Quantum bond vibrations in heptafulvene, C₈H₈

In a Su–Schrieffer–Heeger model without Coulomb terms, 8 π electrons in all, each of spin ½, move on 8 carbon atoms, bonded along 1–2–3–4–5–6–7–8–2. The one-electron matrix h has −t on each of the 8 bonds, and each t is the coordinate of its own untruncated oscillator, with the potential (t − 1)²/κ and the quantum ω. In units of an unstrained bond's hopping, κ = 0.6 and ω = 0.1. Enclose the ground energy E, counted from the free oscillators' zero-point energy.

Bounds are rounded outwards (lower ones down, upper ones up), and both terms of a bond's energy are rounded so as to lower it. The tables' gaps come from the printed numbers.

At t = 1, det(x + h) = (x³ + x² − 2x − 1)(x⁵ − x⁴ − 5x³ + 4x² + 4x − 1). The occupied Hückel levels are −2.091, −1.443, −1.247, −0.216, which give −9.994. A Lewis structure that doubles 1–2, 3–4, 5–6, 7–8, at t = 1.6, gives E ≤ −4·2.6 = −10.4.

At any geometry the electrons' energy is at least −tr|X|, with X = h − μ, and tr|X| ≤ tr(A + XA⁻¹X)/2 for every matrix A > 0. That is quadratic in the t's, so H lies above a set of softened harmonic oscillators. For μ = 0 and a diagonal A, each atom adds −A/2. A bond gains −ct², with c the mean of 1/A on its two atoms, and its ground energy is −c/(1 − κc) + (ω/2)(√(1 − κc) − 1).
A = 2, as in McClelland's bound, gives E ≥ −8·1 − 8(0.7143 + 0.0082) = −13.78. Better, take A = 1.5 on the one atom with one bond, 2 on the six atoms with two bonds and 2.5 on the one atom with three bonds:
one bond of type 1–3: c = 8/15, 1 − κc = 17/25, energy −0.7844 − 0.0088
five bonds of type 2–2: c = 1/2, 1 − κc = 7/10, energy −0.7143 − 0.0082
two bonds of type 2–3: c = 9/20, 1 − κc = 73/100, energy −0.6165 − 0.0073
So E ≥ −(1·1.5 + 6·2 + 1·2.5)/2 − 1·0.7932 − 5·0.7225 − 2·0.6238 = −13.6533.

From above, relaxing the bonds to t = 1 + κp, with p the bond order, moves the levels to −2.84, −1.97, −1.77, −0.45, at an elastic cost of 2.056. From the unrounded levels, that determinant gives E ≤ −12.001, and mixing in states with one phonon and one electron–hole pair gives E ≤ −12.023 (20 ms). The unrounded levels' HOMO–LUMO gap goes from 0.661 to 1.205. The tables give upper minus lower bound relative to the upper bound's gain over Hückel, here 2.029. The choice A = |X|, with μ at the Fermi level, makes the inequality exact at one geometry. At the relaxed one its diagonal is 1.28, 2.19, 1.71, 1.81, 1.77, 1.77, 1.81, 1.71. The first two rows are worked above, and each later bound is a separate certificate with a full matrix A.
A | E ≥ | gap
a number | −13.78 | 87%
by number of bonds | −13.6533 | 80%
|X| with every t ≈ 1.37 | −12.354 | 16%
|X| at the relaxed geometry | −12.113 | 4.4%
optimized (30 ms) | −12.110 | 4.3%

At the relaxed geometry the comparison potential touches the true one and is convex, so for classical nuclei that geometry is the global minimum (to 10⁻⁶ in energy). The optimized A leaves frequencies of 0.61, 0.64, 0.65, 0.73, 0.74, 0.82, 0.83, 0.86 times ω. Against the determinant it loses 0.109, 1.3% of that in the potential's minimum and 98.7% in zero-point energy, while the phonon admixture gains 0.022. Uncertified:
bonds | Hückel p | relaxed t | mean t in the lower bound
1–2 | 0.76 | 1.50 | 1.49
2–3, 2–8 | 0.45 | 1.23 | 1.23
3–4, 7–8 | 0.77 | 1.50 | 1.49
4–5, 6–7 | 0.54 | 1.27 | 1.28
5–6 | 0.74 | 1.49 | 1.47

one change | range of relaxed t | E ≥, relaxed A | E ≥, optimized A | E ≤ | gap
ω = 0.03 | as above | −12.035 | −12.035 | −12.008 | 1.3%
ω = 0.3 | as above | −12.334 | −12.319 | −12.061 | 12%
ω = 0.5 | as above | −12.555 | −12.518 | −12.095 | 20%
ω = 1 | as above | −13.109 | −12.983 | −12.162 | 38%
κ = 0.1 | 1.04 to 1.08 | −10.346 | −10.346 | −10.327 | 5.7%
κ = 0.2 | 1.09 to 1.16 | −10.698 | −10.697 | −10.662 | 5.2%
κ = 0.3 | 1.13 to 1.24 | −11.050 | −11.049 | −10.999 | 5.0%
κ = 1.2 | 1.38 to 2.07 | −14.276 | −14.273 | −14.137 | 3.3%
κ = 1.5 | 1.44 to 2.36 | −15.379 | −15.376 | −15.225 | 2.9%